Weighted clusters for the spin-1/2 Heisenberg model on the simplex-decorated CdSO₄ net, J = (1, 1, 1, 1, 1)

Spins 1/2 sit on the infinite CdSO₄ net with every site replaced by a fully connected group of sites, one for each of its bonds. Its 3D cell has eight sites (A1 to A4, B1 to B4), and A2(1,0,0) is A2 shifted by (1,0,0) cells. Each cell's 16 bonds form five symmetry classes:
class 1, J₁ = 1: A1–B1, A1–B2, A2–B1, A2–B2, A3–B3, A3–B4, A4–B3, A4–B4 (making squares)
class 2, J₂ = 1: A1–A2, A3–A4 (making dimers)
class 3, J₃ = 1: B1–B2, B3–B4 (making dimers)
class 4, J₄ = 1: A1–A2(1,0,0), A3–A4(0,−1,0) (making dimers)
class 5, J₅ = 1: B1–B3, B2–B4(0,0,1) (making dimers)
H = Σ J Sᵢ·Sⱼ counts each bond once, with ħ = 1. Bound the ground-state energy per site, e.

Bounds are rounded outwards (lower ones down, upper ones up). Gaps and percentages come from the printed numbers.

Let c₁, c₂, c₃, c₄, c₅ be the means of ⟨S·S⟩ over each class. Then e = c₁ + 0.25 c₂ + 0.25 c₃ + 0.25 c₄ + 0.25 c₅. Adding angular momenta shows 2c₁ + c₂ + c₄ ≥ −3/2 on a four-arm star (A1, A2, B1, B2, A2(1,0,0)) and 2c₁ + c₃ + c₅ ≥ −3/2 on a four-arm star (B1, A1, A2, B2, B3). Multiplying by 0.25 and 0.25 and summing gives e ≥ −0.7500.

Any state bounds e from above. These repeat a unit along the given cell vectors, perhaps with commuting or disjoint gates on top, so that interval arithmetic can evaluate them on the infinite lattice.
optimized unit | repeated by | e ≤
eight unentangled spins | (1,0,0) (0,1,0) (0,0,1) | −0.25 + 10⁻⁶
eight spins with 16 commuting gates exp(−iθSᶻSᶻ), one a bond, in local axes | (1,0,0) (0,1,0) (0,0,1) | −0.4203
one 16-site cluster | (1,1,0) (1,−1,0) (0,0,1) | −0.4065
one 16-site cluster joined by four 4-site gates | (1,1,0) (1,−1,0) (0,0,1) | −0.4527

For Anderson's cluster bound, spread one cell's total couplings, 8 for c₁, 2 for c₂, 2 for c₃, 2 for c₄ and 2 for c₅, over the matching terms in a cluster, to make an operator W. Averaged over its symmetry copies, ⟨W⟩ = 8e in the ground state, so e ≥ λ/8 for its lowest eigenvalue λ. The weights can be tuned, and other terms added with weights that cancel over equivalent places, since neither changes that average. These are five of 38 clusters tried with tuned weights, each the best trade-off of bound and simplicity in its size range, except III, picked as a weaker contrast:
I, A1 with its four neighbours and two further sites: A1, A2(1,0,0), A2, B1, B2, B3, B4(0,0,1)
II, A1 with its four neighbours and five further sites: A1, A2(1,0,0), A2, A1(1,0,0), B1, B2, B1(1,0,0), B2(1,0,0), B3, B4(0,0,1)
III, a tetrahedron with its four neighbours and two further sites: A1, A2, B1, B2, A1(−1,0,0), A2(1,0,0), B3, B4(0,0,1), B4, B3(0,0,1)
IV, a class-1 bond with its four neighbours and seven further sites: A1, B1, A2, B2, A2(1,0,0), B3, B1(1,0,0), B2(1,0,0), A1(1,0,0), B4, A3, A4, A1(−1,0,0)
V, A1 with its four neighbours and eleven further sites: A1, A2(1,0,0), A2, A1(1,0,0), B1, B2, B1(1,0,0), B2(1,0,0), B3, B4(0,0,1), B4, B3(0,0,1), A3, A4, A3(0,0,1), A4(0,0,1)

The table has certified lower bounds on e, with the number of free weights in brackets. The gap is from a row's best bound to the best trial state's energy, relative to that energy's magnitude, 0.4527.
cluster | sites | bonds by class | equal weights | tuned weights | added pair terms | added four-site terms | gap | seconds
I | 7 | 4+1+1+1+2 | −0.5457 | −0.5350 (1) | −0.5350 (2) | −0.5350 (10) | 18% | <0.1
II | 10 | 8+2+2+1+2 | −0.5570 | −0.5172 (5) | −0.5169 (9) | −0.5166 (65) | 14% | 0.4
III | 10 | 4+1+3+2+2 | −0.6042 | −0.5327 (1) | −0.5327 (2) | none free | 18% | 0.2
IV | 13 | 12+3+3+2+1 | −0.5686 | −0.5061 (14) | −0.5049 (36) | not run | 12% | 3
V | 16 | 16+4+4+1+2 | −0.5673 | −0.5050 (9) | −0.5042 (18) | not run | 11% | 26
On V, tuned weights close 54% of the gap from −0.5673 and added pair terms 0.70%.

Number the sites of V from 1 to 16. Each row's terms share its weight evenly.
for | terms | equal weight | mean in a ground state of that W | tuned weight
c₁ | 1–5, 1–6 | 1 | −0.079 | 2.98
c₁ | 2–7, 2–8 | 1 | −0.030 | 1.39
c₁ | 3–5, 3–6 | 1 | −0.308 | 1.74
c₁ | 4–7, 4–8 | 1 | −0.157 | 0.42
c₁ | 9–13, 9–14, 10–15, 10–16 | 2 | −0.073 | 1.16
c₁ | 11–13, 11–14, 12–15, 12–16 | 2 | −0.142 | 0.31
c₂ | 1–3 | 0.5 | 0.026 | 1.03
c₂ | 2–4 | 0.5 | −0.082 | 0.82
c₂ | 13–14, 15–16 | 1 | −0.466 | 0.15
c₃ | 5–6 | 0.5 | 0.043 | 1.26
c₃ | 7–8 | 0.5 | −0.435 | 0.15
c₃ | 9–11, 10–12 | 1 | −0.238 | 0.59
c₄ | 1–2 | 2 | −0.719 | 2
c₅ | 5–9, 6–10 | 2 | −0.585 | 2
Equal weights let c₁ be −0.308 on 3–5 but −0.030 on the equivalent 2–7. Tuning gives these two terms the weights 0.87 and 0.70, and both means become −0.129 in a mixture of the tuned W's lowest states. For total Sᶻ = 0, 1, 2, 3, 4, W's lowest levels are −4.0408, −4.0392, −4.0181, −3.9518, −3.8037, and no other sector goes below the least of them. With these rounded weights, interval Cholesky factorization proves W ≥ −4.0409, so e ≥ −0.5052. The table's −0.5050 comes from a separate certificate, with the weights tuned to seven decimals.

The best lower bound is the table's entry for V with added pair terms, whose certificate isn't printed. So −0.5042 ≤ e ≤ −0.4527, which is 0.2027 to 0.2542 below the unentangled state's −0.25. Diagonalizing 16 sites with periods (1,1,0) (1,−1,0) (0,0,1) gives an uncertified −0.5097, which the lower bound rules out for the infinite lattice.
uncertified mean | optimum of cluster V | best trial state | difference × coefficient in e
c₁ | −0.1241 | −0.0873 | 0.0368
c₂ | −0.2265 | −0.1803 | 0.0116
c₃ | −0.1959 | −0.1785 | 0.0044
c₄ | −0.5518 | −0.5533 | −0.0004
c₅ | −0.5461 | −0.5496 | −0.0009
The last column adds up to 0.0515, which is cluster V's gap.

Retuning cluster IV, without added terms, at other values of J₄ gives these bounds, beside some of its uncertified means:
J₄ | e ≥ | c₄
0.25 | −0.4398 | −0.08
0.5 | −0.4503 | −0.27
0.75 | −0.4740 | −0.46
1.25 | −0.5426 | −0.61
1.5 | −0.5818 | −0.64
2 | −0.6648 | −0.68
Used as a trial state at another J₄, the original ground state has energy e + (0.25 c₄)(J₄ − 1), which can't be below that row's bound. Since e ≤ −0.4527, J₄ = 0.25 gives c₄ ≤ (−0.4398 + 0.4527)/(−0.1875) ≤ −0.068.